Lehmann's bounds on three ¹Σ⁺ levels of LiHe₂H⁶⁺ (line, R = 1.25 bohr)

Two electrons move in the continuum around fixed nuclei: He(1), Li, H and He(2) lie on a line in that order, with spacing R, where R = 1.25. In atomic units Ĥ = h₁ + h₂ + 1/r₁₂, with h = −∇²/2 − 2/r_He(1) − 3/r_Li − 1/r_H − 2/r_He(2). Energies omit the nuclear repulsion, 2/1.25 + 3/1.25 + 6/1.25 + 2/2.5 + 6/2.5 + 4/3.75 ≈ 13.067. The point group is C∞v, of whose rotations about the z axis only multiples of 45° are used to sort the states. In the sector ¹Σ⁺ (totally symmetric), the levels are E₀ ≤ E₁ ≤ …, with each multiplet counted once. Enclose the lowest few together.

Energy bounds are rounded outwards (lower ones and ρ down, upper ones up), and certified gaps are rounded up. Heights above E₀ and their percentages come from the printed bounds.

The states of h below −1.55 are counted by the eigenvalues above 1 of its Birman–Schwinger kernel. Expanding that in 2024 Sturmians, with a bound on the rest, shows that eigenvalue number 27 is at most 0.974, so there are only 26: 10×σ + 5×π + 2×δ + φ. Gaussian orbitals |i⟩ approximate those, and 2×π + 3×σ more allow for correlation. Bounds on their residuals prove h ≥ Σ eᵢ|i⟩⟨i| − 1.55(1 − P), where P projects on all 33. These are the main ones used below, with their radius about the centre of charge, their mean inverse distance from each kind of centre (which shows where they sit) and their e:

orbital | √⟨r²⟩ | ⟨1/r_He(1)⟩ | ⟨1/r_Li⟩ | ⟨1/r_H⟩ | ⟨1/r_He(2)⟩ | e
1σ | 0.774 | 0.85 | 2.96 | 0.79 | 0.40 | −7.734
2σ | 1.63 | 1.74 | 0.92 | 0.71 | 0.45 | −5.160
3σ | 1.80 | 0.67 | 0.68 | 1.03 | 1.40 | −4.779
4σ | 1.72 | 0.49 | 0.86 | 1.10 | 1.24 | −3.814
5σ | 1.9 | 0.68 | 0.73 | 0.64 | 0.38 | −2.930
6σ | 2.7 | 0.72 | 0.60 | 0.42 | 0.36 | −2.388

Without repulsion a configuration has its bare energy, the sum of its e. A state with an electron outside P is only known to lie above −7.734 − 1.55 = −9.284, a ceiling on every bound from these orbitals. Bazley's projection restores part of the repulsion: by Cauchy–Schwarz, 1/r₁₂ is at least the operator that is (Q r₁₂ Q)⁻¹ on a set Q of configurations and 0 elsewhere, so that replacement lowers every level.

Alone in Q, a configuration is lifted by 1/⟨r₁₂⟩, which is less than its true ⟨1/r₁₂⟩, while the others stay at their bare energies. The lowest few are:

sector | configuration | bare | ⟨r₁₂⟩ | bare + 1/⟨r₁₂⟩ | ⟨1/r₁₂⟩
¹Σ⁺ | (1σ)² | −7.734 − 7.734 = −15.468 | 0.7438 | −14.12 | 1.84
¹Σ⁺ | 1σ 2σ | −7.734 − 5.160 = −12.894 | 1.317 | −12.13 | 0.983
¹Σ⁺ | 1σ 3σ | −7.734 − 4.779 = −12.513 | 2.043 | −12.02 | 0.656
¹Σ⁺ | 1σ 4σ | −7.734 − 3.814 = −11.548 | 1.889 | −11.02 | 0.811
¹Σ⁺ | 1σ 5σ | −7.734 − 2.930 = −10.664 | 1.790 | −10.11 | 0.712
¹Σ⁺ | (2σ)² | −5.160 − 5.160 = −10.320 | 1.574 | −9.68 | 1.03
¹Σ⁺ | 1σ 6σ | −7.734 − 2.388 = −10.122 | 2.317 | −9.69 | 0.607

That projection supplies a ρ ≤ Eₙ. Take the lowest n Ritz functions ψ of K correlated Gaussians, with upper bounds λ and residuals r = (Ĥ − λ)ψ. If their matrix of (Ĥ − x)(Ĥ − ρ) has k negative eigenvalues, then at least k levels lie between x and ρ, so Eₙ₋ₖ > x. That is Lehmann's bound. Even with half its kinetic energy, h is certified to stay above −14.2. So with T the electrons' kinetic energy and any s > 0, Ĥ + c ≥ (T + s)/2 for c = 28.4 + s/2. Dividing the product by Ĥ + c gives a weighted bound, in which (ρ + c)μ takes the place of ‖r‖² when x is near λ, for a certified μ ≥ 2⟨r|(T + s)⁻¹|r⟩. For comparison, "one by one" estimates the gap from applying that to single functions from the top down, each taking as its ρ the better of the result for the level above and Bazley's bound on it.

¹Σ⁺ has 13·14/2 (σ⊗σ) + 7·8/2 (π⊗π) + 2·3/2 (δ⊗δ) + 1·2/2 (φ⊗φ) = 123 configurations. With Q made from the lowest orbitals:

orbitals | size of Q | E₀ ≥ | E₁ ≥ | E₂ ≥ | E₃ ≥
1 | 1 | −14.124 | −12.894 | −12.513 | −11.548
2 | 3 | −14.112 | −12.513 | −12.123 | −11.548
3 | 6 | −14.089 | −12.163 | −11.916 | −11.548
4 | 10 | −14.056 | −12.147 | −11.906 | −10.908
7 | 16 | −14.041 | −12.142 | −11.904 | −10.904
12 | 25 | −14.037 | −12.130 | −11.885 | −10.902
18 | 47 | −14.018 | −12.129 | −11.877 | −10.868
26 | 74 | −14.016 | −12.127 | −11.874 | −10.865
29 | 91 | −13.997 | −12.119 | −11.861 | −10.856
33 | 123 | −13.920 | −12.117 | −11.842 | −10.809

Take n = 3, ρ = −10.809, s = 5 and c = 30.9. In brackets is each Ritz value's gap to its weighted lower bound, with both rounded outwards:

K | λ₀ | λ₁ | λ₂ | seconds
12 | −13.694 (2.451) | −11.943 (3.249) | −11.615 (3.077) | 0.3
24 | −13.760 (0.391) | −12.046 (1.686) | −11.709 (1.487) | 0.6
48 | −13.773 (0.066) | −12.080 (0.309) | −11.755 (0.497) | 1.6
96 | −13.777 (0.012) | −12.087 (0.048) | −11.765 (0.068) | 5.1
192 | −13.7776 (0.0014) | −12.0890 (0.0055) | −11.7669 (0.0083) | 18
384 | −13.77770 (0.00012) | −12.08920 (0.00055) | −11.76704 (0.00080) | 82

At K = 384, the certified gaps compare with the estimates from the matrix's diagonal alone:

level | ‖r‖²/(ρ − λ) | unweighted gap | μ(ρ + c)/(ρ − λ) | weighted gap | one by one
E₀ | 0.674/2.96870 ≈ 0.23 | 0.23 | 1.60×10⁻⁵·20.091/2.96870 ≈ 0.00011 | 0.00012 | 0.00018
E₁ | 0.697/1.28020 ≈ 0.54 | 0.56 | 3.44×10⁻⁵·20.091/1.28020 ≈ 0.00054 | 0.00055 | 0.0020
E₂ | 0.685/0.95804 ≈ 0.72 | 0.71 | 3.79×10⁻⁵·20.091/0.95804 ≈ 0.00079 | 0.00080 | 0.00079

level | leading configurations (uncertified) | best enclosure | height above E₀
E₀ | (1σ)² 96% | [−13.77782, −13.77770] | —
E₁ | 1σ 2σ 56%, 1σ 3σ 40% | [−12.08975, −12.08920] | [1.68795, 1.68862] (±0.020%)
E₂ | 1σ 3σ 52%, 1σ 2σ 41% | [−11.76784, −11.76704] | [2.00986, 2.01078] (±0.023%)